Electron capture from Li²⁺ (n = 2) into N⁶⁺ (n = 4)

An electron in ℝ³ has H = −½Δ − 7/r_A − 3/r_B in atomic units, with A and B fixed R apart. In ξ = (r_A+r_B)/R and η = (r_B−r_A)/R, the level 4dσ of NLi⁹⁺ has axial angular momentum m = 0, one node in ξ and 2 nodes in η, and 5fσ has one more in η (the names are those of the united atom). How close do their energies E come for 5 ≤ R ≤ 9?

Bounds are rounded outwards (lower ones down, upper ones up). Percentages and the tables' bounds on the gap come from the printed numbers.

A's n = 4 parabolic state with n₁ = 1, n₂ = 2 has E ≈ −49/32 − 3/R − 18/(7R²) + 216/(49R³), and B's n = 2 state with n₂ = 0 has E ≈ −9/8 − 7/R + 7/R² − 14/(3R³). To order 1/R these uncertified curves meet at 4/(13/32) = 9.85, and with all their terms at 6.90. Their combinations have 2 + 0 = 2 or 3 nodes in η.

With E = −2p²/R², 2r_Ar_B(H−E) is the sum of X = −∂(ξ²−1)∂ + p²(ξ²−1) − 10Rξ on ξ > 1 and Y = −∂(1−η²)∂ + p²(1−η²) − 4Rη on |η| < 1. Both levels use X's second eigenvalue α, with Y's third or fourth β. Those never coincide, so 4dσ and 5fσ can't cross. As α + β grows with p and vanishes at a level, the level is above a trial energy exactly when α + β > 0 there. On Laguerre and Legendre series, X and Y are diagonal plus a sum of squares. Dropping the squares beyond a cut gives exact floors under α and β, and zeroing the coefficients beyond it gives ceilings.
At R = 7.1 and p = 7.09, 4dσ has α ≤ −39.1 and β ≤ 39.0, so α + β ≤ −0.1, and 5fσ has α ≥ −39.12 and β ≥ 39.17, so α + β ≥ 0.05. In Y, 50.27(1−η²) − 28.40η crests at η = −0.28 with the value 54.3, 15.3 above 4dσ's β ≈ 39.0, so the electron has to tunnel from B to A.

At 7.1, cuts at N Laguerre and L Legendre terms give:
N | L | 4dσ | 5fσ | apart by at least | time
3 | 5 | [−4.33, −1.98] | [−3.36, −1.60] | overlap | 6 ms
3 | 7 | [−2.89, −1.99] | [−2.13, −1.83] | overlap | 7 ms
3 | 9 | [−2.12, −1.99] | [−2.01, −1.96] | overlap | 7 ms
3 | 11 | [−2.014, −1.998] | [−2.003, −1.989] | overlap | 7 ms
4 | 13 | [−2.00016, −1.99999] | [−1.99201, −1.99188] | 0.00798 | 7 ms
4 | 15 | [−2.00004, −2.00001] | [−1.99192, −1.99189] | 0.00809 | 8 ms

From 5 to 9 the two trade places. The last column has each one's probability (uncertified) of being on B's side of the crest in Y's potential.
R | 4dσ | 5fσ | gap ≤ | on B
5 | [−2.33, −2.32] | [−2.21, −2.20] | 0.13 | 0.87, 0.15
6.8 | [−2.033, −2.032] | [−2.017, −2.016] | 0.017 | 0.83, 0.17
7 | [−2.0098, −2.0097] | [−2.0006, −2.0005] | 0.0093 | 0.62, 0.38
7.1 | [−2.000016, −2.000015] | [−1.991897, −1.991896] | 0.00812 | 0.40, 0.60
7.2 | [−1.9915, −1.9914] | [−1.9826, −1.9825] | 0.0090 | 0.19, 0.81
7.5 | [−1.971, −1.970] | [−1.953, −1.952] | 0.019 | 0.02, 0.98
9 | [−1.892, −1.891] | [−1.828, −1.827] | 0.065 | <0.01, >0.99

A table says nothing between its rows, but the product RE falls as R grows, by the virial theorem. So on a stretch [x, y] the gap is at least (y × 5fσ's floor at y − x × 4dσ's ceiling at x)/y. For instance,
on [8.72, 9], (8.72×1.904 − 9×1.828)/9 ≥ 0.0167;
on [8.49, 8.72], (8.49×1.914 − 8.72×1.848)/8.72 ≥ 0.0155;
on [8.29, 8.49], (8.29×1.924 − 8.49×1.866)/8.49 ≥ 0.0126;
on [7.106, 7.119], (7.106×1.9994 − 7.119×1.9902)/7.119 ≥ 0.00554;
on [7.093, 7.106], (7.093×2.0006 − 7.106×1.9914)/7.106 ≥ 0.00554;
on [7.08, 7.093], (7.08×2.0018 − 7.093×1.9926)/7.093 ≥ 0.00553;
on [5.07, 5.37], (5.07×2.308 − 5.37×2.156)/5.37 ≥ 0.0230;
on [5, 5.07], (5×2.32 − 5.07×2.2)/5.07 ≥ 0.0879.
57 stretches prove a gap of at least 0.00500, 115 stretches (0.9 s) prove 0.00750, and 246 stretches (2.1 s) prove 0.00800. So the least gap is in [0.00800, 0.00812], which fixes it to 1.5%; its top end is 0.72% of Li²⁺'s n = 2 binding energy.

The slopes of the two series differ by 4/R² − 19.1/R³ + 27.2/R⁴ = 0.0367 at R = 7.10. With that, Landau–Zener theory (no bound) gives even odds of capture in one passage at the radial speed π(0.00812)²/(2 ln 2 × 0.0367) = 0.0041.